The first gap of a non-separable three-dimensional optical lattice, without searching the zone

An atom in the infinite continuum has H = −(∂x² + ∂y² + 1.5∂z²) + V, of period 2π in each coordinate, with

V = −0.6 C₁ − 0.6 C₂ − 0.5 C₃ − 0.1 C₄ − 0.2 C₅ + 0.05 C₆ − 0.1 C₇
C₁ = cos x
C₂ = cos y
C₃ = cos z
C₄ = cos x cos y
C₅ = cos x cos z
C₆ = cos x cos y cos z
C₇ = cos 2y cos 2z

All quantities are dimensionless, and Eₙ(k) is the nth Bloch level. Bound Δ = min E₂(k) − max E₁(k).

Bounds are rounded outwards (lower ones down, upper ones up). Percentages and bounds on Δ come from the printed numbers.

First compare with separable potentials. For factors in [−1, 1], a product falls short of 1 by at most the sum of their shortfalls, and is at most the mean of their squares. Both bounds are exact at the origin:

−1 + cos x + cos y ≤ C₄ ≤ 1/2 + (1/4) cos 2x + (1/4) cos 2y
−1 + cos x + cos z ≤ C₅ ≤ 1/2 + (1/4) cos 2x + (1/4) cos 2z
−2 + cos x + cos y + cos z ≤ C₆ ≤ 1/2 + (1/6) cos 2x + (1/6) cos 2y + (1/6) cos 2z
−1 + cos 2y + cos 2z ≤ C₇ ≤ 1/2 + (1/4) cos 4y + (1/4) cos 4z
V ≥ V₋ = −0.3 − 0.55 cos x − 0.075 cos 2x − 0.55 cos y − 0.025 cos 2y − 0.025 cos 4y − 0.45 cos z − 0.05 cos 2z − 0.025 cos 4z
V ≤ V₊ = 0.425 − 0.9 cos x + (1/120) cos 2x − 0.7 cos y − (11/120) cos 2y − 0.7 cos z − (11/120) cos 2z

Their bands are sums of one-dimensional bands, whose edges are periodic or antiperiodic levels. Leaving out the constants:

axis | V₋: band 1 starts above | V₋: band 2 starts above | V₊: band 1 ends below
x | −0.143 | 0.491 | −0.279
y | −0.138 | 0.485 | −0.166
z | −0.067 | 0.585 | −0.021

So E₁ ≤ 0.425 − 0.279 − 0.166 − 0.021 = −0.041 and, exciting along y, E₂ ≥ −0.3 − 0.143 + 0.485 − 0.067 = −0.025. That proves Δ ≥ 0.016.

Next put walls at x, y, z = ±π. Every Bloch state is allowed by free (Neumann) walls, and every state within hard (Dirichlet) walls obeys any Bloch condition. So at all k, E₂ is at least the second free level N₂, and E₁ at most the first hard level D₁. The box's states separate by parity. Term by term V ≥ −(0.6×1 + 0.6×1 + 0.5×1 + 0.1×1 + 0.2×1 + 0.05×1 + 0.1×1) = −2.15, and subdividing the cell proves V ≥ v = −2.06.

The factor cosⁿ(x/2) vanishes on the walls, and has ⟨−∂x²⟩ = n²/(8n − 4) and ⟨cos hx⟩ = n!²/[(n − h)!(n + h)!]. The product with n = 2, 2 and 1 has kinetic energy 1/3 + 1/3 + 3/8, and ⟨C₁⟩ = 2/3, ⟨C₂⟩ = 2/3, ⟨C₃⟩ = 1/2, ⟨C₄⟩ = 4/9, ⟨C₅⟩ = 1/3, ⟨C₆⟩ = 2/9 and ⟨C₇⟩ = 0. So D₁ ≤ −0.108, which with the bound from V₋ gives Δ ≥ 0.083.

N₂ is the least of the second all-even free level and the other parities' lowest ones.

In large bases of sines and cosines, Ritz's method and a Schur complement, with V ≥ −2.06 on the omitted functions, give:

walls | first function | its energy | lowest level | second level
free | 1 | 0 | [−0.452, −0.451] | [0.858, 0.859]
free | sin(z/2) | 0.625 | [0.295, 0.296] | –
free | sin(y/2) | 0.55 | [0.23905, 0.23906] | –
free | sin(x/2) | 0.55 | [0.287, 0.288] | –
free | sin(y/2) sin(z/2) | 1.175 | [0.989, 0.990] | –
free | sin(x/2) sin(z/2) | 1.125 | [0.932, 0.933] | –
free | sin(x/2) sin(y/2) | 1.075 | [0.924, 0.925] | –
free | sin(x/2) sin(y/2) sin(z/2) | 1.64375 | [1.554, 1.555] | –
hard | cos(x/2) cos(y/2) cos(z/2) | −0.04375 | [−0.17457, −0.17456] | –

So N₂ ≥ 0.23905, from the sin(y/2) level, D₁ ≤ −0.17456, and Δ ≥ 0.41361. Conversely, E₂ ≤ 0.23906 at k = (0, 1/2, 0) and E₁ ≥ −0.17457 at (1/2, 1/2, 1/2), so Δ ≤ 0.41363. Reflected in the walls, a box's states are Bloch states, and here the walls lose nothing within the precision. Smaller bases, with at least one function for each level, fall short of that upper bound on Δ as follows.

kinetic energy up to | free functions | N₂ ≥ | D₁ ≤ | Δ ≥ | relative shortfall | time
1 | 10 | −0.94 | −0.04 | −0.90 | 318% | 43 ms
2.5 | 28 | 0.06 | −0.04 | 0.10 | 76% | 0.1 s
5 | 65 | 0.2377 | −0.1698 | 0.4075 | 1.5% | 38 ms
10 | 158 | 0.23903 | −0.17442 | 0.41345 | 0.044% | 45 ms
20 | 400 | 0.23905 | −0.17456 | 0.41361 | 0.0048% | 74 ms

Moving one pair of walls to 0 and 2π gives N₂ ≥ −0.396 and D₁ ≤ 0.56 for x; N₂ ≥ −0.388 and D₁ ≤ 0.457 for y; N₂ ≥ −0.289 and D₁ ≤ 0.429 for z. Each of these fails to separate the bands.